Weighted cluster bounds for the Kondo–Hubbard model on the stacked honeycomb lattice at n = 1

Spin-½ electrons move on an infinite three-dimensional lattice with sites A and B in each cell. Each site i also has a localized spin ½, labelled i′. Each cell's bonds, with the far end's cell offset in brackets, are of two types:
  α: A–B, B–A(1,0,0), B–A(0,1,0), with t = 1
  β (between layers): A–A(0,0,1), B–B(0,0,1), with t = 0.5
Each site has five bonds.

  H = −Σ_bonds t T_ij + Σ_sites [(U/2) q_i² + J_K S_i·S_i′],

with T_ij = Σ_σ (c†_iσ c_jσ + h.c.), q_i = n_i − 1 and S_i the spin at i. Here U = 4 and J_K = 3. There is n = 1 electron per site, and e is the ground-state energy per site. How well do clusters of 2 to 6 sites, and stars, bound e from below?

Bounds are rounded outwards (lower ones down, upper ones up), and levels are rounded down unless marked “about”. Unless stated otherwise, gaps and percentages come from the printed numbers.

Single bonds. Sharing each site's terms equally among its bonds writes H as a sum of two-site operators h.
  α, 3 per cell: h = −T_12 + 0.6(S_1·S_1′ + S_2·S_2′) + 0.4(q_1² + q_2²). With N = 0 to 4 electrons the lowest levels are 0.8, 0.25 − 0.1√139 ≥ −0.9290, −1.7796, 0.25 − 0.1√139 ≥ −0.9290 and 0.8.
  β, 2 per cell: h = −0.5 T_12 + 0.6(S_1·S_1′ + S_2·S_2′) + 0.4(q_1² + q_2²). The levels are 0.8, −0.45, −1.0860, −0.45 and 0.8.
The minima add, so e ≥ [3 × (−1.7796) + 2 × (−1.086)]/2 = −3.7554.

Stars. Give each site its own terms and half of each of its bonds. Its neighbours then enter through a single orbital 2, with hopping ½√(Σt²).
  Σt² = 3 × 1² + 2 × 0.5², so h = −√0.875 T_12 + 3 S_1·S_1′ + 2 q_1², with lowest levels 2, −0.125 − 0.125√345 ≥ −2.4468, −2.4880, −0.125 − 0.125√345 ≥ −2.4468 and 2 for N = 0 to 4.
So e ≥ 2 × (−2.4880)/2 = −2.4880.

Upper bounds come from trial states. Uncorrelated sites, filled at random so as to minimize just the on-site terms, have energy −2.25. A Fermi sea among frozen local spins (hardly any net spin) gives e ≤ −1.3135. Separate rods holding 1/2 of the bonds, in matrix-product states of bond dimension 120, give e ≤ −2.4040. A gap is the distance from a lower bound to −2.4040, relative to the energy −2.25 + 2.4040 = 0.1540 gained over the uncorrelated sites.

Anderson's clusters. Averaging a ground state over the lattice's symmetries keeps its energy and gives equivalent terms equal means. All sites are equivalent. So if a cluster operator h has the same total coefficient, for each type of term, as one cell of H, then 2e = ⟨h⟩, which is at least the lowest level λ of h over all sectors of particle number and Sᶻ. Particle–hole symmetry makes a chemical potential unnecessary. A cluster's means refer to the lowest state of h, or to a mixture if there are several. The table gives the lower bound on e when each total is shared equally, and when the shares are optimized. Sites are named by position, so B100 is site B of cell (1,0,0).
row | sites | shape | bonds | largest sector | equal weights | optimized | gap | seconds
(a) | A000 B000 A001 | path | 1α 1β | 56 | −3.5158 | −3.0521 | 421% | 0.1
(b) | A000 B000 A001 B001 | 4-ring | 2α 2β | 346 | −3.0085 | −3.0085 | 393% | 0.1
(c) | A000 B000 B001 A010 | star | 2α 1β | 346 | −3.0464 | −2.6397 | 153% | 0.5
(d) | A000 B000 A001 B001 A010 | 4-ring, one dangling site | 3α 2β | 2252 | −2.8649 | −2.6380 | 152% | 10
(e) | A000 B000 B001 A010 A100 | star | 3α 1β | 2252 | −2.9387 | −2.5199 | 75% | 3
(f) | A000 B000 A001 B001 A010 A011 | two 4-rings | 4α 3β | 15184 | −2.7811 | −2.6254 | 144% | 61
(g) | B000 A001 B001 B002 A011 A101 | star | 3α 2β | 15184 | −2.9777 | −2.4813 | 50% | 120
With equal weights (g) loses to some smaller cluster. Optimized, (c) with 4 sites beats every equal-weight row. At equal size, optimized (c) beats (b), (e) beats (d) and (g) beats (f) despite having fewer bonds.

Number the sites as listed, from 1. Row (a) has bonds α 12, β 13. Its optimized weights round to
  h = −3 T_12 − T_13 + 5.36 S_1·S_1′ + 0.64 S_2·S_2′ + 3.75 q_1² + 0.26 q_2² − 0.01 q_3².
With 0, 1, 2, … electrons the lowest levels are about 4.00, −4.92, −6.107, −6.104, −6.107, −4.92, 4.00. The proved minimum gives e ≥ −6.1069/2 ≥ −3.0535. A separate certificate, not shown, has less rounded coefficients, and its own minimum over all particle numbers gives −3.0521.

Row (c) has bonds α 12 24, β 23. Its optimized weights round to
  h = −3(T_12 + T_24)/2 − T_23 + 0.44(S_1·S_1′ + S_4·S_4′)/2 + 5.52 S_2·S_2′ + 0.04 S_3·S_3′ − 0.27(q_1² + q_4²)/2 + 4.3 q_2² − 0.03 q_3².
The levels are about 4.00, −5.04, −5.250, −5.278, −5.279, −5.278, −5.250, −5.04, 4.00. The proved minimum gives e ≥ −5.2794/2 = −2.6397.

Row (e) has bonds α 12 24 25, β 23. In its certificate, h is the sum over rows of the coefficient times the average of the operators.
operators | equal share | mean at equal shares (uncertified) | optimized coefficient, rounded
S_i·S_i′, total 6:
  S_1·S_1′, S_4·S_4′, S_5·S_5′ | 3/5 | −0.65 | 0.3
  S_2·S_2′ | 1/5 | −0.40 | 5.6
  S_3·S_3′ | 1/5 | −0.65 | 0.1
q_i², total 4:
  q_1², q_4², q_5² | 3/5 | 0.10 | −0.15
  q_2² | 1/5 | 0.29 | 4.2
  q_3² | 1/5 | 0.10 | −0.05
The terms that leave no choice add −3(T_12 + T_24 + T_25)/3 − T_23.
The levels are about 4.00, −4.85, −4.97, −4.992, −5.015, −5.040, −5.015, −4.992, −4.97, −4.85, 4.00. The proved minimum gives e ≥ −5.0397/2 ≥ −2.5199. Equal weights let ⟨S_2·S_2′⟩ exceed ⟨S_3·S_3′⟩ by 0.25, and the optimum brings both to about −0.68.

Reweighting (e) gains 0.4188, or 78% of its gap at equal weights. By the unrounded bounds of separate runs, reweighting only S_i·S_i′ gives 76% of that gain and only q_i² gives 70%.

The gap 0.1159 of (e) splits among the terms of H by the difference of their uncertified means:
term | coefficient per site | mean in the bound | in the best trial state | part of the gap
T_ij on α bonds | −1.5 | 0.3124 | 0.2143 | 0.147
T_ij on β bonds | −0.5 | 0.3125 | 0.0000 | 0.156
S_i·S_i′ | 3 | −0.6781 | −0.7188 | −0.122
q_i² | 2 | 0.0696 | 0.0369 | −0.065

Result: −2.4813 ≤ e ≤ −2.4040, a gap of 50%. The lower bound comes from row (g), by a separate certificate that is not shown.